A particle in a floor plan of eight rectangles

A B ·
C D E
F G H

The columns are 2, 3 and 3 wide, and the rows, from the top, 1, 4 and 1 high. Bound the lowest eigenvalue λ of the continuum −∇² in the lettered region, with ψ = 0 on its walls. Is the five-point finite-difference eigenvalue a bound here?

Bounds are rounded outwards (lower ones down, upper ones up). Gaps and percentages come from the printed bounds.

Enlarging the region lowers λ, so the enclosing 8×6 box gives λ ≥ π²(1/64 + 1/36) ≥ 0.4283. Rounding it into a disc of the same area 45 also lowers it (Faber–Krahn), so λ ≥ 2.4048²π/45 ≥ 0.4037. Along a wall-to-wall chord of length ℓ, the kinetic energy is at least π²/ℓ² per unit probability. Summed over the axis-parallel chords through a point, 1/ℓ² is 1/64 + 1/36 = 25/576 in C, D, F and G; 1/64 + 1/25 = 89/1600 in E and H; 1/36 + 1/25 = 61/900 in A and B. So λ ≥ 25π²/576 ≥ 0.4283.

The inscribed 8×5 rectangle CDEFGH gives λ ≤ 89π²/1600 ≤ 0.5490. A better trial state mixes the normalized ground states of two rectangles, each extended by zero: u₁ on CDEFGH (8×5, level 0.5490) and u₂ on ABCDFG (5×6, level 0.6690). Where they overlap, (∫uᵢuⱼ, ∫∇uᵢ·∇uⱼ) is (0.725, 0.311) for u₁u₂. These are rounded to the safe side, and ψ = 5u₁ + 2u₂ has ∫ψ² ≥ 43.5 and ∫|∇ψ|² ≤ 22.621, so λ ≤ 0.5201.

Hersch's method gives each shared edge its own number p, and adds p∫ψ² over that edge to the energy on one side and −p∫ψ² on the other, which changes nothing in total. Each rectangle then separates into intervals with these Robin coefficients at their ends (∞ at walls), and λ is at least the lowest rectangle's level. The table gives each interval's two coefficients and its ground state, with rounded constants and coordinates measured within the rectangle, and adds up the exact levels, each rounded down.

rectangle | x ends: ground state | y ends: ground state | level ≥
A | (∞, −0.53): sinh(0.213x) | (−0.82, ∞): sin(0.722(1−y)) | −0.046 + 0.520 = 0.474
B | (0.53, ∞): sin(0.732(3−x)) | (−1.02, ∞): sinh(0.245(1−y)) | 0.536 − 0.061 = 0.475
C | (∞, −0.36): sin(0.446x) | (0.91, 0.82): sin(0.516y + 0.52) | 0.198 + 0.266 = 0.464
D | (0.36, 0.27): cos(0.424x − 0.70) | (0.89, 1.02): sin(0.531(4−y) + 0.48) | 0.179 + 0.281 = 0.460
E | (−0.27, ∞): sin(0.247(3−x)) | (0.9, ∞): sin(0.632(4−y)) | 0.060 + 0.399 = 0.459
F | (∞, −0.36): sin(0.446x) | (∞, −0.91): sin(0.515y) | 0.198 + 0.265 = 0.463
G | (0.36, 0.14): cos(0.374x − 0.77) | (∞, −0.89): sin(0.568y) | 0.140 + 0.322 = 0.462
H | (−0.14, ∞): sin(0.415(3−x)) | (∞, −0.9): sin(0.542y) | 0.172 + 0.294 = 0.466

Hence λ ≥ 0.459, set by E. Subdividing tightens this. Each row below uses the optimal p on its grid for the lower bound, and Rayleigh–Ritz with piecewise biquadratic functions for the upper one. Graded parts grow as 1:3:5:… from both ends.

parts per side | numbers p | functions | lower | upper | gap/upper | time
1 | 10 | 21 | 0.462 | 0.479 | 3.5% | 7 ms
2 equal | 52 | 105 | 0.4664 | 0.4762 | 2.1% | 20 ms
4 equal | 232 | 465 | 0.4701 | 0.4750 | 1.0% | 30 ms
8 equal | 976 | 1953 | 0.4722 | 0.4746 | 0.51% | 0.1 s
8 graded | 976 | 1953 | 0.4732 | 0.4744 | 0.25% | 0.1 s
16 graded | 4000 | 8001 | 0.47397 | 0.47429 | 0.067% | 0.7 s

The certificate's 0.459 closes 67% of the gap between the chords' 0.4283 and the upper bound 0.47429.

On a box, the five-point Laplacian always underestimates λ. On this region it gives, in floating point:

spacing | inner points | eigenvalue | verdict
1/2 | 153 | 0.47521 | too high
1/3 | 364 | 0.47518 | too high
1/4 | 665 | 0.47503 | too high
1/6 | 1537 | 0.47480 | too high
1/8 | 2769 | 0.47467 | too high
1/12 | 6313 | 0.47453 | too high
1/16 | 11297 | 0.47446 | too high

So it is not a lower bound here.